N-representability conditions beyond T1 and T2: 6 electrons in 6 orbitals of ketene with its C2–O bond stretched to 1.75 Å

Ketene (C₂H₂O, SMILES C=C=O, with its heavy atoms numbered from the left), with its C2–O bond stretched from 1.16 to 1.75 Å. It lies in the yz plane. Bond lengths in Å: C1–C2 1.29. We keep 6 electrons in 6 localized RHF/6-31G orbitals, and freeze the other 16. Filled in the mean field: 1 = σ(C2–O), 2 = py(O), 3 = πx(C1–C2). Empty: 4 = py(C2), 5 = πx*(C1–C2), 6 = σ*(C2–O).

H = Σ h_pq E_pq + ½ Σ (pq|rs)(E_pq E_rs − δ_qr E_ps), where E_pq = a_p†a_q + b_p†b_q, and a and b annihilate up and down electrons. Our bounds are for this finite model, defined by these rounded integrals, with h_pq = h_qp, (pq|rs) = (qp|rs) = (rs|pq) and all others zero. All energies are in millihartree.
h11 = −2849, h22 = −2471, h33 = −2081, h44 = −2263, h55 = −1890, h66 = −2453, h16 = 54, h24 = 18, h35 = 339
(11|11) = 619, (11|22) = 437, (11|33) = 366, (11|44) = 510, (11|55) = 414, (11|66) = 536, (22|22) = 715, (22|33) = 223, (22|44) = 323, (22|55) = 251, (22|66) = 629, (33|33) = 466, (33|44) = 423, (33|55) = 472, (33|66) = 279, (44|44) = 583, (44|55) = 455, (44|66) = 397, (55|55) = 501, (55|66) = 318, (66|66) = 702
(12|12) = 20, (13|13) = 27, (14|14) = 63, (15|15) = 43, (16|16) = 145, (23|23) = 1, (24|24) = 46, (25|25) = 2, (26|26) = 31, (34|34) = 14, (35|35) = 142, (36|36) = 8, (45|45) = 18, (46|46) = 23, (56|56) = 15
(11|16) = 65, (11|24) = 15, (11|35) = −131, (22|16) = −142, (22|24) = −113, (22|35) = −57, (33|16) = 81, (33|24) = 43, (33|35) = 3, (44|16) = 109, (44|24) = 55, (44|35) = −105, (55|16) = 92, (55|24) = 43, (55|35) = −14, (66|16) = −111, (66|24) = −72, (66|35) = −87
(12|14) = 20, (12|26) = −16, (12|46) = 16, (13|15) = −33, (13|36) = 14, (13|56) = −19, (14|26) = 9, (14|46) = 35, (15|36) = −17, (15|56) = 24, (16|24) = 66, (16|35) = −40, (23|25) = −1, (23|34) = 3, (23|45) = −3, (24|35) = −11, (25|34) = −3, (25|45) = 4, (26|46) = −5, (34|45) = −14, (36|56) = −10

We want a narrow window on the energy E of the lowest singlet. What should we reach for if even the three-index conditions T1 and T2 aren't enough? The variational 2-RDM (two-electron reduced density matrix) lower bound, or bootstrap, is a semidefinite program. Its unknowns are the one- and two-body moments (expectation values), and it minimizes ⟨H⟩ under conditions that the true state meets. The moments that it finds, the minimizer, need not be those of any state. They can be taken real, and averaged over spin rotations and the changes of orbitals' signs that leave H unchanged. We start with the sum rules ⟨N⟩ = 6, ⟨E_pq N⟩ = 6⟨E_pq⟩ and ⟨S²⟩ = 0, and with ⟨O†O⟩ ≥ 0 for every O that removes two electrons (the P condition), adds two (Q) or moves one (G). Once we have added the three-index conditions, we set a target for the gap. At each step we try several further conditions, and keep the cheapest that meets the target, or else the cheapest that gains at least two thirds as much as the best.

For orbital 1, say, n1 = E11, m1 = 2 − n1, S1 is its spin, and s1 and d1 project on single and double occupation. A configuration lists the number of electrons in each orbital. The upper bound comes from a trial state, here the lowest singlet eigenvector, at −9091.913. Its main configurations, with their weights rounded down, are 222000 75.9%, 212100 8.3%, 112101 7.2%, 220020 2.9%, 122001 1.2%, 022002 0.95%. Numbers are computed in floating point unless they are called proved. Proved bounds are rounded outwards. Unproved energies and gains can be off by 1 in their last digit, as we round them so that they add up. Working uses the printed numbers, an expectation value given without working uses the unrounded moments, and a 0 may be a small number rounded.

P, Q and G give −9109.578, which leaves a gap of 17.665. We show a few of the moments, rounded, in units of 10⁻³. We mostly pick ones that differ a lot from the trial state's, or that a test below depends on.
moment | meaning | trial state | minimizer
d5 | πx*(C1–C2) doubly occupied | 39 | 49
m1m3 | holes in σ(C2–O) times holes in πx(C1–C2) | 18 | 90
m3n4 | holes in πx(C1–C2) times electrons in py(C2) | 20 | 96
S1·S5 | spin correlation of σ(C2–O) and πx*(C1–C2) | 0 | 9
S5·S6 | spin correlation of πx*(C1–C2) and σ*(C2–O) | −5 | −9
E61² | a pair from σ(C2–O) to σ*(C2–O) | −204 | −252
E61E42 | electrons from σ(C2–O) to σ*(C2–O) and from py(O) to py(C2) | −441 | −504
Against the trial state, the minimizer changes the terms of H that move no electrons by +9.96. Among the others, it saves most on moving two electrons from σ(C2–O) and py(O) to py(C2) and σ*(C2–O) (−8.13), then a pair from σ(C2–O) to σ*(C2–O) (−6.87), then two electrons from σ(C2–O) and πx(C1–C2) to πx*(C1–C2) and σ*(C2–O) (−4.81).
With K = n4 + n5 + n6 electrons excited, ⟨K(K − 1)⟩/⟨K⟩ would be 1 for double excitations alone. It is 0.93 in the trial state and 1.57 in the minimizer, whose excitations come in larger bunches.

Erdahl's T1 condition is ⟨O†O + OO†⟩ ≥ 0 for any sum O of products of three annihilators. The three-body terms cancel. T2 is like T1, but for products of a creator followed by two annihilators. The negative eigenvalues of the whole T1 matrix, over spin orbitals, add up to −617 in those units, with most weight on products of the orbitals 156 (11%), 345 (8%), 234 (8%) and 145 (7%). Those of T2 add up to −2737, led by 3†16 (3%), 4†26 (3%), 5†24 (3%) and 5†35 (3%).

To find the numbered tests, we scan thousands of simple inequalities at the minimizer, and pick a few that it breaks, favouring short ones with a large estimated gain.

(1) W = S5·S6 − 2 S1·S5 vanishes unless πx*(C1–C2) has an unpaired electron. If only orbital 6 has one too, W ≥ −¾, and if only 1 has, W ≥ −½. If both have, W is −¼ in the quartet and ¼ ± ½√7 in the doublets. So, rounding down, W ≥ −(9/8) s5.
⟨(9/8) s5 + S5·S6 − 2 S1·S5⟩ = (9/8)(4) + (−9) − 2(9) = −22.5, which is impossible. The trial state gives 6.2.

(2) An odd number of electrons in σ*(C2–O) leaves a net spin. With Y = n6 − 1 and T = 2 S5 + S6, Y + 2Tz is odd, so its square is at least 1, and averaging over rotations gives 3Y² + 4T² ≥ 3.
⟨Y²⟩ = ⟨1 − n6 + 2 d6⟩ = 1000 − 149 + 2(25) = 901
⟨T²⟩ = ⟨3 s5 + ¾ s6 + 4 S5·S6⟩ = 3(4) + ¾(99) + 4(−9) ≈ 50
⟨3Y² + 4T² − 3⟩ = 3(901) + 4(50) − 3000 = −97, which is impossible. The trial state gives 35.

T2′ extends T2 by letting each of its two squares add its own single annihilators, on any of the same orbitals, to O.
Adding all of T1, which costs 2695, leaves 5.337. Adding all of T2′ as well, which costs 30201, leaves 1.506.

Step 1. Together they give −9093.419, which leaves a gap of 1.506. We set a target of 0.1. The unit is now 10⁻⁴.
moment | meaning | trial state | minimizer
m1 | holes in σ(C2–O) | 1269 | 1337
n4 | electrons in py(C2) | 1890 | 1954
n6 | electrons in σ*(C2–O) | 1284 | 1353
E61 | an electron from σ(C2–O) to σ*(C2–O) | −2259 | −2312
E61E42 | electrons from σ(C2–O) to σ*(C2–O) and from py(O) to py(C2) | −4413 | −4526
Against the trial state, the minimizer changes the terms of H that move no electrons by +5.12. Among the others, it saves most on moving an electron from σ(C2–O) to σ*(C2–O) (−3.27), then two electrons from σ(C2–O) and py(O) to py(C2) and σ*(C2–O) (−1.34).

We can ask that a few orbitals have a positive reduced density matrix, with only the electron numbers and spins that the other orbitals can complete. Its higher moments are new unknowns, shared with any other condition on those orbitals. Three-positivity is ⟨O†O⟩ ≥ 0 for every O with terms of degree one and three, with the three-body moments as new unknowns.
A condition's cost is its number of Lagrange multipliers: one for an equation or inequality, and r(r + 1)/2 for each spin block with r rows, which makes 2034 for P, Q and G. Its least eigenvalue is that of its matrix at the current minimizer, in the moments' units, with a row for each distinct product of operators. Its gain is the rise in the bound when we add it and solve again. A density matrix has a row for each allowed state. Higher moments are chosen to make the least eigenvalue as large as possible, even where kept conditions share them.
To search for good orbitals for a type and size of condition, we find its least eigenvalue on up to 20 sets, and try those where it is lowest.
condition | cost | least eigenvalue | gain
density matrix of {1,3,5} | 105 | −0.01 | 0.001
density matrix of {1,2,4,6} | 860 | −0.47 | 0.665
density matrix of {1,3,5,6} | 860 | −0.12 | 0.124
density matrix of {2,3,4,5} | 860 | −0.11 | 0.064
density matrices of all triples | 2100 | −0.05 | 0.008
three-positivity on {1,2,4,6} | 5732 | −9.3 | 0.542
three-positivity on {1,2,3,4,6} | 21330 | −10 | 0.733
three-positivity on {1,2,4,5,6} | 21330 | −9.7 | 0.733
We keep the density matrix of {1,2,4,6}, and the gap falls to 0.841.

Step 2.
moment | meaning | trial state | minimizer
S1·S3 | spin correlation of σ(C2–O) and πx(C1–C2) | −49 | −59
S4·S5 | spin correlation of py(C2) and πx*(C1–C2) | −12 | −18
S5·S6 | spin correlation of πx*(C1–C2) and σ*(C2–O) | −48 | −61
E61 | an electron from σ(C2–O) to σ*(C2–O) | −2259 | −2278
E61E53 | electrons from σ(C2–O) to σ*(C2–O) and from πx(C1–C2) to πx*(C1–C2) | 768 | 949

The Brillouin conditions are ⟨[H, E_pq]⟩ = 0, which holds in any eigenstate.
condition | cost | least eigenvalue | gain
Brillouin conditions | 15 | – | 0.000
density matrix of {1,3,5} | 105 | 0 | 0.000
density matrix of {1,3,5,6} | 860 | −0.09 | 0.076
density matrix of {1,4,5,6} | 860 | −0.01 | 0.102
density matrix of {2,3,4,5} | 860 | −0.07 | 0.010
three-positivity on {1,3,5,6} | 5732 | −1.0 | 0.024
three-positivity on {1,2,3,4,6} | 21330 | −1.4 | 0.153
three-positivity on {1,2,3,5,6} | 21330 | −2.3 | 0.081
three-positivity on {1,3,4,5,6} | 21330 | −2.4 | 0.101
We keep the density matrix of {1,4,5,6}, and the gap falls to 0.739.

Step 3.
moment | meaning | trial state | minimizer
S1·S3 | spin correlation of σ(C2–O) and πx(C1–C2) | −49 | −58
S4·S5 | spin correlation of py(C2) and πx*(C1–C2) | −12 | −17
S5·S6 | spin correlation of πx*(C1–C2) and σ*(C2–O) | −48 | −57
E53 | an electron from πx(C1–C2) to πx*(C1–C2) | −191 | −203
E61E53 | electrons from σ(C2–O) to σ*(C2–O) and from πx(C1–C2) to πx*(C1–C2) | 768 | 915

condition | cost | least eigenvalue | gain
density matrix of {1,3,5} | 105 | 0 | 0.001
density matrix of {1,2,3,5} | 860 | 0 | 0.001
density matrix of {1,3,5,6} | 860 | −0.09 | 0.132
density matrix of {2,3,4,5} | 860 | −0.07 | 0.015
three-positivity on {1,3,5,6} | 5732 | −0.73 | 0.029
three-positivity on {1,2,3,4,6} | 21330 | −0.42 | 0.075
three-positivity on {1,2,3,5,6} | 21330 | −1.8 | 0.080
three-positivity on {1,3,4,5,6} | 21330 | −2.0 | 0.180
The last addition has raised the gain of the density matrix of {1,3,5,6} from 0.076 to 0.132. We keep the density matrix of {1,3,5,6}, and the gap falls to 0.607.

Step 4.
moment | meaning | trial state | minimizer
S1·S3 | spin correlation of σ(C2–O) and πx(C1–C2) | −49 | −56
S3·S5 | spin correlation of πx(C1–C2) and πx*(C1–C2) | 5 | 0
S5·S6 | spin correlation of πx*(C1–C2) and σ*(C2–O) | −48 | −54
E53 | an electron from πx(C1–C2) to πx*(C1–C2) | −191 | −202
E61E53 | electrons from σ(C2–O) to σ*(C2–O) and from πx(C1–C2) to πx*(C1–C2) | 768 | 888
Against the trial state, the minimizer changes the terms of H that move no electrons by +1.02. Among the others, it saves most on moving two electrons from σ(C2–O) and πx(C1–C2) to πx*(C1–C2) and σ*(C2–O) (−0.74), then an electron from πx(C1–C2) to πx*(C1–C2) (−0.45), then two electrons from py(O) and πx(C1–C2) to py(C2) and πx*(C1–C2) (−0.31).

condition | cost | least eigenvalue | gain
density matrix of {3,4,5} | 105 | 0.04 | 0.004
density matrix of {1,3,4,5} | 860 | 0 | 0.068
density matrix of {2,3,4,5} | 860 | −0.08 | 0.035
density matrix of {3,4,5,6} | 860 | 0 | 0.042
three-positivity on {2,3,4,5} | 5732 | 0.05 | 0.005
three-positivity on {1,2,3,4,6} | 21330 | −0.41 | 0.101
three-positivity on {1,3,4,5,6} | 21330 | −0.51 | 0.116
The last addition has raised the gain of the density matrix of {2,3,4,5} from 0.015 to 0.035. We keep three-positivity on {1,3,4,5,6}, and the gap falls to 0.491.

We stop here, at our limit of four steps.

These four additions cost 23910, and fall short of the target. Leaving out each addition in turn would lose 0.799, 0.209, 0.068 and 0.116. With our additions but without T2′, the gap would be 0.966.

For the conditions that we kept, the Lagrange multipliers write H as a constant plus terms with nonnegative expectation values (a sum-of-squares certificate, too long to print). Rounding them and the trial state, checking in exact arithmetic and rounding the result outwards proves −9092.404 ≤ E ≤ −9091.912.
Evaluating the certificate in the trial state shows where the remaining gap is, rounded so as to add up: 0.004 in P, 0.001 in Q, 0.101 in G, 0.004 in all of T1, 0.147 in all of T2′, 0.134 in the density matrix of {1,2,4,6}, 0.013 in the density matrix of {1,4,5,6}, 0.018 in the density matrix of {1,3,5,6} and 0.069 in three-positivity on {1,3,4,5,6}.